Bounds along a uniform stretch of BeLiH⁶⁺ (line)

Two electrons move in the continuum around fixed nuclei: Be, Li and H lie on a line in that order, with spacing R. In atomic units Ĥ = h₁ + h₂ + 1/r₁₂ + 17/R, with h = −∇²/2 − 4/r_Be − 3/r_Li − 1/r_H, and the last term of Ĥ is the Coulomb energy among the centres. The point group is C∞v, of whose rotations about the z axis only multiples of 45° are used to sort the states. Enclose the lowest singlet and triplet at R = 0.6, 1 and 1.5, and the two-electron levels between those sizes.

Bounds are rounded outwards (lower ones down, upper ones up), with a²L rounded down and the tangents' coefficients up. Gaps come from the printed numbers.

Certified lower bounds on the lowest few levels of h are:

R | 1σ | 2σ | 1π | 3σ
0.6 | −14.600 | −9.602 | −6.121 | −5.277
1 | −11.710 | −8.984 | −5.133 | −4.608
1.5 | −10.363 | −7.832 | −4.317 | −4.315

The electrons' repulsion is positive, so filling those levels gives a lower bound, called bare. Bazley's bound restores part of the repulsion, by the Cauchy–Schwarz inequality 1/r₁₂ ≥ (Q r₁₂ Q)⁻¹ on a set Q of orbital pairs. Correlated Gaussians give the upper bound. If that lies below Bazley's bound ρ on the next level of the same symmetry (or a later one, if several are treated together), their residual, weighted by the inverse kinetic energy, gives a third lower bound (Temple and Lehmann). The lowest singlet has no node and so is totally symmetric, while for other spins the lower bounds are taken over every symmetry and Gaussians are tried in the likeliest. The leading configurations' weights are uncertified. These first tables omit the Coulomb energy among the centres, and give in brackets the gap to the upper bound as a share of the trial function's mean electron repulsion W.

R | lowest singlet found | W | bare | Bazley | ρ | best enclosure
0.6 | ¹Σ⁺ (1σ)² 98% | 2.125 | −29.200 | −27.104 (7.5%) | −22.221 | [−26.9453023, −26.9452661] (0.0017%)
1 | ¹Σ⁺ (1σ)² 93%, 1σ 2σ 5% | 1.806 | −23.420 | −21.518 (8.8%) | −19.258 | [−21.3586677, −21.3586024] (0.0036%)
1.5 | ¹Σ⁺ (1σ)² 93%, 1σ 2σ 5% | 2.009 | −20.726 | −18.653 (9.8%) | −17.423 | [−18.4570779, −18.4569875] (0.0045%)

R | lowest triplet found | W | bare | Bazley | ρ | best enclosure
0.6 | ³Σ⁺ 1σ 2σ over 99% | 1.297 | −24.202 | −22.904 (2.7%) | −18.963 | [−22.868913, −22.868808] (0.0081%)
1 | ³Σ⁺ 1σ 2σ over 99% | 0.972 | −20.694 | −19.720 (3.4%) | −15.628 | [−19.6866607, −19.6866030] (0.0059%)
1.5 | ³Σ⁺ 1σ 2σ over 99% | 0.685 | −18.195 | −17.505 (1.4%) | −13.911 | [−17.4953061, −17.4952822] (0.0035%)

R | triplet − singlet with Bazley's bounds | with the best
0.6 | [4.0412661, 4.235192] | [4.0763531, 4.0764943]
1 | [1.6386024, 1.8313970] | [1.6719417, 1.6720647]
1.5 | [0.9519875, 1.1577178] | [0.9616814, 0.9617957]

Scaling lengths by R turns R²Ĥ into a kinetic energy plus R times a fixed potential, so for the total energy R²E is concave. At each size a, adding the centres' unrounded energy gives totals L ≤ E ≤ U. Chords of a²L bound R²E from below, and the trial function, of kinetic energy T, gives the tangent a²T + a(U − T)R from above. U is raised by 0.0001, which covers the rounding of T for R ≥ a/2.

a | singlet [L, U] | T | a²L | tangent | halfway to the next size
0.6 | [1.3880, 1.3882] | 14.2770 | 0.4996 | 5.1398 − 7.7332R | E(0.8) ∈ [−3.1, −1.6]
1 | [−4.3587, −4.3585] | 12.4212 | −4.3587 | 12.4212 − 16.7797R | E(1.25) ∈ [−6.6, −5.4]
1.5 | [−7.1238, −7.1235] | 13.0474 | −16.0286 | 29.3567 − 30.2563R | —

a | triplet [L, U] | T | a²L | tangent | halfway to the next size
0.6 | [5.4644, 5.4647] | 16.3463 | 1.9671 | 5.8847 − 6.5289R | E(0.8) ∈ [−0.6, 1.0]
1 | [−2.6867, −2.6865] | 13.8087 | −2.6867 | 13.8087 − 16.4952R | E(1.25) ∈ [−5.30, −4.35]
1.5 | [−6.1620, −6.1618] | 12.6817 | −13.8645 | 28.5339 − 28.2652R | —